A Coulomb centre in an anisotropic trap

(a) A particle in three dimensions has H = p₁² + p₂² + (1/4)p₃² − 4/r + x²/16 + 4y² + z²/4, with ħ = 1 and momenta p₁, p₂, p₃ along x, y, z. Enclose its lowest energy E₀.
(b) As in (a), with H = p₁² + p₂² + (9/4)p₃² − 4/r + x²/16 + 4y² + z²/4.

Bounds are rounded outwards (lower ones down, upper ones up). Gaps and percentages come from the rounded numbers as printed.

(a) Split the coefficient of pᵢ² as sᵢ² + tᵢ². Expanding Σ‖(sᵢ∂ᵢ + κxᵢ/r)ψ‖² ≥ 0 gives Σsᵢ²pᵢ² ≥ (κ/r)Σsᵢ(1 − xᵢ²/r²) − κ², and the last sum is at least that of the two smallest sᵢ, so κ can be set to cancel the Coulomb term. The rest of each kinetic term goes to the trap, as t²p² + w²x² ≥ tw.

All of the kinetic energy: s = (1, 1, 1/2) needs κ = 4/(1/2 + 1) = 8/3, so E₀ ≥ −64/9 > −7.12.

One share for all axes: s = (24/25, 24/25, 12/25) leaves t = (7/25, 7/25, 7/50), and needs κ = 4/(12/25 + 24/25) = 25/9, so E₀ ≥ −625/81 + 7/100 + 14/25 + 7/100 = −5683/810 > −7.02.

A share for each axis: s = (24/25, 24/25, 1/2) leaves t = (7/25, 7/25, 0), and needs κ = 4/(1/2 + 24/25) = 200/73, so E₀ ≥ −40000/5329 + 7/100 + 14/25 > −6.88.

A radial state sees the averages over the axes, (3/4)(−∇² + V) with V = 23r²/12 − 16/(3r); call the bracket's lowest level ε. The state ψ = e^(−ar) has ⟨rⁿ⁺¹⟩/⟨rⁿ⟩ = (n + 3)/(2a), and kinetic energy a². So ⟨−∇² + V⟩ = a² + 23/(4a²) − 16a/3, which has a minimum near a = 2.90, and a = 3 gives ε ≤ 9 + 23/36 − 16 = −229/36 < −6.36. Hence, from the unrounded value, E₀ ≤ (3/4)ε ≤ −229/48 < −4.77.

So −6.88 ≤ E₀ ≤ −4.77, a gap of 31% of the kinetic energy (6.83). Numerically (uncertified) E₀ ≈ −5.472. On the same scale the lower bounds −7.12, −7.02 and −6.88 miss it by 24%, 23% and 21%, and the upper by 10%.

(b) All of the kinetic energy: s = (1, 1, 3/2) needs κ = 4/(1 + 1) = 2, so E₀ ≥ −4.

One share for all axes: s = (24/25, 24/25, 36/25) leaves t = (7/25, 7/25, 21/50), and needs κ = 4/(24/25 + 24/25) = 25/12, so E₀ ≥ −625/144 + 7/100 + 14/25 + 21/100 = −12601/3600 > −3.51.

A share for each axis: s = (1, 12/13, 6/5) leaves t = (0, 5/13, 9/10), and needs κ = 4/(12/13 + 1) = 52/25, so E₀ ≥ −2704/625 + 10/13 + 9/20 > −3.11.

A radial state sees the averages over the axes, (17/12)(−∇² + V) with V = 69r²/68 − 48/(17r); call the bracket's lowest level ε. Take ψ = (1 + 5r/3)φ with φ = e^(−5r/2), so that ψ′/φ = −25r/6 − 5/6. Averaging over the normalized φ², ⟨rⁿ⁺¹⟩/⟨rⁿ⟩ = (n + 3)/5, so ⟨1/r⟩ = 5/2, ⟨r⟩ = 3/5, ⟨r²⟩ = 12/25, ⟨r³⟩ = 12/25 and ⟨r⁴⟩ = 72/125. Then
  norm = ⟨25r²/9 + 10r/3 + 1⟩ = 4/3 + 2 + 1 = 13/3
  kinetic = ⟨625r²/36 + 125r/18 + 25/36⟩ = 25/3 + 25/6 + 25/36 = 475/36
  potential = ⟨575r⁴/204 + 115r³/34 + 69r²/68 − 400r/51 − 160/17 − 48/(17r)⟩ = 138/85 + 138/85 + 207/425 − 80/17 − 160/17 − 120/17 = −7413/425
and ε ≤ (475/36 − 7413/425)/(13/3) < −0.98. Hence, from the unrounded value, E₀ ≤ (17/12)ε ≤ −64993/46800 < −1.38.

So −3.11 ≤ E₀ ≤ −1.38, a gap of 40% of the kinetic energy (4.33). Numerically (uncertified) E₀ ≈ −1.978. On the same scale the lower bounds −4.00, −3.51 and −3.11 miss it by 47%, 35% and 26%, and the upper by 14%.